Charge transfer with three strictly correlated electrons on 7 sites of a square lattice

A finite lattice model has three electrons, at most one per site. The sites are A (1,0), B (1,1), C (1,2), D (2,2), E (0,3), F (1,3), G (2,3):

    A
    B
    C D
  E F G

The Coulomb pair energy 60/r is rounded to w = 60, 42, 30, 27, 20, 19 at squared distances r² = 1, 2, 4, 5, 9, 10. For 0 ≤ x ≤ 0.8 the mean occupations are ρ = A 0.5, B x, C 0.9 − x, D 0.8 − x, E 0.5, F 0.1 + x, G 0.2. A plan is a mixture of configurations (lists of occupied sites) with these means, and V(x) is the least mean repulsion of any plan.

The pair energies are
   B  C  D  E  F  G
A 60 30 27 19 20 19
B    60 42 27 30 27
C       60 42 60 42
D          27 42 60
E             60 30
F                60

Lower bounds. For a potential u on the sites, let c be the least of repulsion minus summed u over the 35 configurations. Averaging over a plan gives V(x) ≥ c + Σ u_i ρ_i(x), a line of slope u_B + u_F − u_C − u_D. Each u below is optimal at the stated x, and a configuration that attains c is in brackets.
1. At x = 0, u = (0, 25, 58, 38, 12, 30, 12) has c = 117 − 96 = 21 (ACD) and Σuρ = 94 − 41x, so V ≥ 115 − 41x.
2. At x = 0.8, u = (3, 21, 21, 0, 10, 43, 10) has c = 110 − 67 = 43 (ABF) and Σuρ = 31.7 + 43x, so V ≥ 74.7 + 43x.
3. Lines 1 and 2 cross at x ≈ 0.48, where u = (0, 25, 55, 34, 37, 56, 23) has c = 91 − 92 = −1 (ACE) and Σuρ = 105.4 − 8x, so V ≥ 104.4 − 8x.
4. Lines 1 and 3 cross at x ≈ 0.32, where u = (0, 25, 58, 38, 23, 41, 23) has c = 91 − 81 = 10 (ACE) and Σuρ = 102.8 − 30x, so V ≥ 112.8 − 30x.
5. Lines 2 and 3 cross at x ≈ 0.58, where u = (7, 32, 32, 11, 14, 33, 0) has c = 110 − 72 = 38 (ABF) and Σuρ = 51.4 + 22x, so V ≥ 89.4 + 22x.
6. Lines 3 and 4 cross at x ≈ 0.38, where u = (0, 25, 55, 34, 23, 42, 23) has c = 91 − 78 = 13 (ACE) and Σuρ = 97 − 22x, so V ≥ 110 − 22x.

Upper bounds. At both ends, and wherever the highest line changes, a plan attains it:
x = 0: 0.5 CDE + 0.2 ACD + 0.2 ACG + 0.1 ADF costs 0.5·129 + 0.2·117 + 0.2·91 + 0.1·89 = 115.
Lines 1 and 4, x = 2.2/11 = 0.2: 0.3 CDE + 0.2 ACE + 0.2 ACG + 0.2 BDF + 0.1 ADF costs 0.3·129 + 0.2·91 + 0.2·91 + 0.2·114 + 0.1·89 = 106.8.
Lines 4 and 6, x = 2.8/8 = 0.35: 0.35 ACE + 0.35 BDF + 0.15 CEG + 0.1 ADF + 0.05 ACG costs 0.35·91 + 0.35·114 + 0.15·114 + 0.1·89 + 0.05·91 = 102.3.
Lines 6 and 3, x = 5.6/14 = 0.4: 0.3 ACE + 0.3 BDF + 0.1 ACF + 0.1 ADF + 0.1 BEG + 0.1 CEG costs 0.3·91 + 0.3·114 + 0.1·110 + 0.1·89 + 0.1·84 + 0.1·114 = 101.2.
Lines 3 and 5, x = 15/30 = 0.5: 0.2 ACE + 0.2 ACF + 0.2 BDF + 0.2 BEG + 0.1 ADF + 0.1 BEF costs 0.2·91 + 0.2·110 + 0.2·114 + 0.2·84 + 0.1·89 + 0.1·117 = 100.4.
Lines 5 and 2, x = 14.7/21 = 0.7: 0.3 BEF + 0.2 ABF + 0.2 ACF + 0.2 BEG + 0.1 ADF costs 0.3·117 + 0.2·110 + 0.2·110 + 0.2·84 + 0.1·89 = 104.8.
x = 0.8: 0.3 ABF + 0.3 BEF + 0.1 ACF + 0.1 AEF + 0.1 BEG + 0.1 BFG costs 0.3·110 + 0.3·117 + 0.1·110 + 0.1·99 + 0.1·84 + 0.1·117 = 109.1.
Mixing neighbouring plans attains it in between, so V is exact throughout. Its greatest sag below its end-to-end chord is 10.91, and relative to that the largest gap was 48% with 2 lines, 23% with 3 or 4 and 2.3% with 5.

At a kink two potentials are optimal, so their difference stops a combination of counts n from fluctuating:
x | slope | in every optimal plan
0.2 | −41 → −30 | n(EFG) = 1
0.35 | −30 → −22 | n(F) − 3n(C) − 4n(D) = −3, and also n(CD) = 1
0.4 | −22 → −8 | n(EF) = 1
0.5 | −8 → 22 | n(AB) = 1
0.7 | 22 → 43 | 3n(FG) + n(AE) = 4
For any bias b between −8 and 22, V(x) − bx is least at x = 0.5.